Heat-bath dynamics of the paths of a 4-state Markov chain

A doubly infinite sequence of the letters a, b, c, d is a stationary Markov chain, whose transition matrix is [[2,2,1,1], [5,1,0,0], [1,4,0,1], [1,0,3,2]]/6. At rate 1 each site is redrawn given all the others. Bound the generator's gap Δ in equilibrium.

All bounds are rounded outwards (lower ones down, upper ones up). The percentage width comes from the printed bounds, as does the percentage after “at least”, which is rounded down.

Minus the generator is H = Σhᵢ, with projectors hᵢ = 1 − (conditional average over site i). In each context, with a dot for that site, the odds of a:b:c:d are
4:10:1:1 in a·a
2:1:2:0 in a·b
2:0:0:3 in a·c
2:0:1:2 in a·d
2:1:0:0 in b·a
10:1:0:0 in b·b
2:20:0:1 in c·a
1:2:0:0 in c·b
1:0:0:3 in c·c
1:0:0:2 in c·d
2:0:3:2 in d·a
1:0:6:0 in d·b
1:0:0:6 in d·c
1:0:3:4 in d·d
Elsewhere its value is forced.
The moves connect all fillings of 2 or more sites, so only constants are invariant.

Path coupling gives Δ ≥ κ if a one-site difference between two copies always heals faster, by κ, than it spreads. The same update rule extends to forbidden configurations, so the copies may pass through those. The difference heals at rate 1, and spreads at the total variation by which it shifts a neighbour's law. When the site beyond is a, b, c, d, that is:
difference | left | right | worst total
a/b | 39/80, 8/33, 17/69, 3/7 | 5/12, 28/55, 3/5, 3/5 | 87/80
a/c | 11/16, 1/3, 20/23, 4/7 | 45/184, 7/15, 3/20, 4/15 | 461/345
a/d | 5/8, 1/3, 20/23, 3/14 | 5/8, 16/35, 9/35, 11/40 | 275/184
b/c | 3/5, 1/11, 3/4, 6/7 | 40/69, 19/33, 3/4, 2/3 | 45/28
b/d | 2/5, 1/11, 2/3, 1/2 | 5/7, 6/7, 6/7, 7/8 | 37/24
c/d | 1/5, 0, 1/12, 3/8 | 20/23, 6/7, 3/28, 3/8 | 229/184
So κ = 1 − 45/28 = −17/28, which fails.

H² is H plus anticommutators, and only nearby ones can be negative. They obey {hᵢ,hⱼ} ≥ −c(hᵢ + hⱼ), with c the largest canonical correlation below 1 between the two sites, given the rest. The leading cases, one for each nonzero value:
context | joint weights | c²
a··a | [[8,20,2,2], [20,10,0,0], [2,20,0,1], [2,0,3,2]] | 966000x³ − 576775x² + 82560x − 9 = 0, x = 0.359
a··b | [[4,2,4,0], [10,1,0,0], [1,2,0,0], [1,0,6,0]] | 77000x² − 56755x + 8709 = 0, x = 0.519
a··c | [[4,0,0,6], [10,0,0,0], [1,0,0,3], [1,0,0,6]] | 0.482
a··d | [[4,0,2,4], [10,0,0,0], [1,0,0,2], [1,0,3,4]] | 48000x² − 26495x + 1404 = 0, x = 0.493
c··a | [[4,10,1,1], [40,20,0,0], [0,0,0,0], [2,0,3,2]] | 278208x² − 164919x + 12290 = 0, x = 0.505
c··b | [[2,1,2,0], [20,2,0,0], [0,0,0,0], [1,0,6,0]] | 26565x² − 18639x + 625 = 0, x = 0.666
c··c | [[2,0,0,3], [20,0,0,0], [0,0,0,0], [1,0,0,6]] | 549/805
c··d | [[2,0,1,2], [20,0,0,0], [0,0,0,0], [1,0,3,4]] | 11040x² − 7813x + 40 = 0, x = 0.703
d··a | [[4,10,1,1], [0,0,0,0], [6,60,0,3], [4,0,6,4]] | 0.550
d··b | [[2,1,2,0], [0,0,0,0], [3,6,0,0], [2,0,12,0]] | 245x² − 169x + 4 = 0, x = 0.665
So c ≤ 0.839: H² ≥ (1 − 2c)H has coefficient −0.678 and fails.

The transfer matrix on a, b, c, d is [[2,2,1,1], [5,1,0,0], [1,4,0,1], [1,0,3,2]]/6. From (6x + 1)²(6x − 1)(x − 1) = 0 its top eigenvalue is 1, with left vector (3, 2, 1, 1) and right (1, 1, 1, 1). So P(aa) = 1/7, P(ab) = 1/7, P(ac) = 1/14, P(ad) = 1/14, P(ba) = 5/21, P(bb) = 1/21, P(ca) = 1/42, P(cb) = 2/21, P(cd) = 1/42, P(da) = 1/42, P(dc) = 1/14, P(dd) = 1/21.

Upper bounds. A test function Σₓe^(ikx)uₓ gives Δ ≤ f/S, its Dirichlet form over its variance, per site. Below, [w] is 1 where the string w occurs and 0 elsewhere. For u = [d] at k = 0, f sums probability × rate × |change|² over one direction of each move that contributes: a(d→a)a 1/84 × 1/4 × 1; a(d→a)c 1/28 × 2/5 × 1; a(d→a)d 1/42 × 2/5 × 1; a(d→b)a 1/84 × 5/8 × 1; a(d→c)a 1/84 × 1/16 × 1; a(d→c)d 1/42 × 1/5 × 1; c(d→a)a 1/252 × 2/23 × 1; c(d→a)c 1/84 × 1/4 × 1; c(d→a)d 1/126 × 1/3 × 1; c(d→b)a 1/252 × 20/23 × 1; d(d→a)a 1/126 × 2/7 × 1; d(d→a)c 1/42 × 1/7 × 1; d(d→a)d 1/63 × 1/8 × 1; d(d→c)a 1/126 × 3/7 × 1; d(d→c)d 1/63 × 3/8 × 1. S is the Fourier sum of the covariances at all distances. The best few distinct bounds from each length of string, with k the best multiple of π/2 or π/3 for each u:
u | mean | covariance at distance 0, 1, … | k | S | f | Δ ≤
[d] | 1/7 | 6/49, 4/147, 5/441 | 0 | 342/1715 | 0.0662 | 0.332
[a] − [b] | 1/7 | 34/49, −31/147, 17/882 | π | 286/245 | 0.4473 | 0.384
[b] − [c] | 1/7 | 20/49, −10/147, 17/882 | π | 724/1225 | 0.217 | 0.368
[b] − [d] | 1/7 | 20/49, 11/147, 1/294 | 0 | 4/7 | 0.201 | 0.352
[cb] | 2/21 | 38/441, −4/441, −4/441 | 2π/3 | 0.104 | 0.0510 | 0.491
[dc] | 1/14 | 13/196, −1/196, 1/1176 | π | 409/4900 | 327/7840 | 0.500
Optimizing u on 2, 3, 4, 5 sites (8, 25, 77, 237 parameters, 0.2 s) gives Δ ≤ 0.247, 0.2210, 0.2181, 0.2176 at k = 0.

Lower bounds. Let εₘ be the least nonzero level of m consecutive terms with the worst fixed boundary. Terms more than 1 apart commute, so their products are ≥ 0, and ‖h‖ ≤ 1. Squaring the block and adding its translates, as Knabe did, then gives Δ ≥ (mεₘ − 1)/(m − 1), which no length below makes positive. Gosset and Mozgunov's weights j(m + 1 − j) on the terms give (35/32)(ε₅ − 1/7) at m = 5. A semidefinite program also finds a γ for which H² − γH splits into positive m-term pieces and positive distant products, so Δ ≥ γ.
m | largest matrix | εₘ ≥ | that boundary | Gosset–Mozgunov | unknowns in the program | γ | seconds
2 | 12 | 0.1618 | c…d | none | 29 | fails (≈ −0.19) | 0.04
3 | 37 | 0.1354 | d…c | none | 390 | 0.162 | 0.1
4 | 114 | 0.1501 | d…d | none | 4064 | 0.2140 | 13
5 | 351 | 0.1523 | d…c | 0.0103 | – | not run | 0.3

So 0.2140 ≤ Δ ≤ 0.2176, a width of 1.7% of the upper bound. The level ε₅ ≤ 0.1524, with 27, 52, 19, 2, <1% of its energy on successive terms, lies at least 28% below Δ: the ends put it inside the bulk gap.